A Landau-level droplet of seven spin-polarized fermions at L = 61 with Coulomb repulsion: bounds from smaller clusters

Seven spin-polarized fermions in the plane are restricted to one Landau level, with orbitals of angular momentum 0, 1, 2, … and total angular momentum L = 61, which leaves 6,430 states. A pair of relative angular momentum m (odd) has the energy V_m = (2m − 1)!!/(2m)!!, which is 1/r in the lowest level, scaled. Bound the least interaction energy E.

Bounds are rounded outwards (lower ones down, upper ones up), the certificate's constant down, and the first term of each S(x) up. Gaps come from the printed numbers.

The energy is Σ V_m n_m, where n_m ≥ 0 is the mean number of pairs with that m, so conditions on the n_m bound it from below. The m of the 21 pairs sum to 7/2 times the part of L that isn't in the centre of mass, so Σ m n_m ≤ 7·61/2 = 213.5, a mean m ≤ 61/6. The optimum, on the convex hull of V_m, is n₉ = 8.75 and n₁₁ = 12.25, with V₉ ≈ 0.1855 and V₁₁ ≈ 0.1682, so E ≥ 8.75·0.1855 + 12.25·0.1682 → 3.68.

The guiding-centre structure factor at wave number √x is a mean square. Averaged over directions, that says S(x) = 3.5 exp(x/2) + Σ n_m L_m(x) ≥ 0, with Laguerre's L_m. With the first term rounded up, that optimum has S(0.3) ≈ 4.07 + 8.75·(−0.418) + 12.25·(−0.465) ≈ −5.3. Imposing it at 19 points up to x = 5 gives 4.19, at n₅ ≈ 12.35, n₁₇ ≈ 6.27 and n₁₉ ≈ 2.37 (rounded afterwards). The rounded certificate is V_m ≥ 0.3399 − 0.0113 m + 0.124 L_m(0.4) for m = 1, 3, …, 61, so E ≥ 21·0.3399 − 0.0113·213.5 − 0.124·4.28 ≥ 4.19.

Clusters give another bound. Let e_k(M) be the least energy of k particles with angular momentum M. Any k of the seven have the same energy per pair as the whole, and a mean internal M ≤ 61(k − 1)/6, so the lower convex hull of e_k over all M ≤ 61 bounds that energy. Only M near the mean are listed, but the hull also takes in the others, bounded by diagonalization or by the hull for k − 1.
k = 3, mean M ≤ 61/3: for M = 16 to 25, e₃ ≥ 0.6234, 0.6117, 0.5682, 0.5682, 0.5597, 0.5255, 0.5255, 0.5188, 0.4912, 0.4912. The hull rests on M = 18 and 21, so E ≥ (21/3)·[(2/9)·0.5682 + (7/9)·0.5255] ≥ 3.74.
k = 4, mean M ≤ 61/2: for M = 26 to 35, e₄ ≥ 1.219, 1.219, 1.2018, 1.1857, 1.1322, 1.1322, 1.1183, 1.1052, 1.0617, 1.0617. The hull rests on M = 30 and 34, so E ≥ (21/6)·[(7/8)·1.1322 + (1/8)·1.0617] ≥ 3.93.

From above, the best single configuration, in the orbitals 0, 1, 10, 11, 12, 13, 14, has n₁, n₃, …, n₁₅ ≈ 1.79, 2.62, 3.58, 2.93, 2.62, 1.35, 0.69, 0.63 and, from all its unrounded n_m, E ≤ 4.71. Diagonalization gives 0.47, 4.21, 3.36, 2.28, 1.93, 1.66, 1.32, 1.13 and E ≤ 4.44.
bound | largest matrix | E ≥ | gap/4.44 | time
pairs | 1 | 3.68 | 17% | –
pairs and S(x) | 1 | 4.19 | 5.6% | 30 ms
k = 3 | 52 | 3.74 | 16% | 20 ms
k = 4 | 588 | 3.93 | 11% | 0.5 s

For L = 58 to 63, the best of these methods, rerun at each L, put E in [4.31, 4.54], [4.27, 4.51], [4.23, 4.48], [4.19, 4.44], [4.16, 4.39], [4.13, 4.29].